Saturation field of competing exchange on a partly triangle-decorated trellis lattice, J = (0.4, 0.4, −1, 1)

Spins 1/2 sit on the infinite trellis lattice with an extra site joined to both ends of each bond of one kind. Its 2D cell has four sites (A1, A2, B1, B2), and A1(1,0) is A1 shifted by (1,0) cells. Each cell's nine bonds form four symmetry classes:
class 1, J₁ = 0.4: A1–A1(1,0), A2–A2(1,0) (original bonds, making chains)
class 2, J₂ = 0.4: A1–A2, A1–A2(1,0) (original bonds, making chains)
class 3, J₃ = −1: A1–B1, A1–B2, A2–B1(−1,0), A2–B2 (making chains)
class 4, J₄ = 1: A1–A2(0,1) (original bonds, making dimers)
H = Σ J Sᵢ·Sⱼ − h Σ Sᶻᵢ counts each bond once, with ħ = 1. Bound h*, the least h at which the fully polarized state is a ground state.

Bounds are rounded outwards (lower ones down, upper ones up). Gaps come from the printed bounds.

Let p₁, p₂, p₃, p₄ average the singlet projector Π = 1/4 − S·S by class, and n average ν = 1/2 − Sᶻ. A cell's energy exceeds the polarized state's by −0.8 p₁ − 0.8 p₂ + 4p₃ − p₄ + 4hn. Since 0 ≤ Πᵢⱼ ≤ νᵢ + νⱼ, and the antiferromagnetic couplings sum to 2.6 at A1 and 0 at B1, h* ≤ 2.6.

Give a magnon, or one flipped spin, the amplitudes u = 5, −5, 2, 0 on A1, A2, B1, B2, changing sign with each step along the first axis. A bond's Π is then (Δu)²/2, and by class Σ(Δu)² is 2 × 10² = 200, 100, 2 × 3² + 2 × 5² = 68 and 100. So h* ≥ (0.4 × 200 + 0.4 × 100 − 68 + 100)/(2 × 54) = 38/27 > 1.407.

This optimized state lies below the polarized one for h under its entry, by interval arithmetic.
state | h* ≥
one magnon, with Bloch phases (166°, 83°) per cell | 1.418
A search for compact bound states of two, three or four magnons found none that beats one magnon.

Spread the coefficients of −0.8 p₁ − 0.8 p₂ + 4p₃ − p₄ + 4hn over a cluster to make an operator W, perhaps with added terms whose weights cancel over equivalent places. If W ≥ 0, then summing its symmetry copies shows that no state lies below the polarized one, so h* ≤ h. Here is one of 12 clusters tried with tuned weights, the best trade-off of bound and simplicity in its size range:
I, A1 with five of its seven neighbours: A1, A2(0,1), A2, A2(1,0), B1, B2
The table has the best h at which a search by Newton's method certified each, to 0.001, with the number of free weights in brackets.
cluster | sites | equal weights | tuned weights | added pair terms | added three-site terms | gap relative to 1.418 | seconds
I | 6 | 1.683 | 1.419 (3) | 1.419 (5) | 1.419 (6) | 0.071% | 0.6

At h = 1.42, number the sites of I from 1 to 6 and share out these weights evenly:
Π, class 1, total −0.8: −0.8 over 3–4
Π, class 2, total −0.8: −0.8 over 1–3, 1–4
Π, class 3, total 4: 2 over 1–5, 1–6; 2 over 3–6, 4–5
Π, class 4, total −1: −1 over 1–2
ν, A sites, total 2.84: 0.63 over 1; 1 over 2; 1.21 over 3, 4
ν, B sites, total 2.84: 2.84 over 5, 6
With 1 to 6 flipped spins, W's lowest levels are 0.00003, 0.13, 1.4, 2.5, 3.9, 5.7. Interval Cholesky factorization proves W ≥ 0.00003 outside the polarized state, where it vanishes, so h* ≤ 1.42. The table's 1.419 comes from a separate certificate at that h, with the weights tuned to seven decimals.

The best upper bound is the table's entry for I with tuned weights, whose certificate isn't printed. So 1.418 ≤ h* ≤ 1.419. The two sides are only 0.001 apart.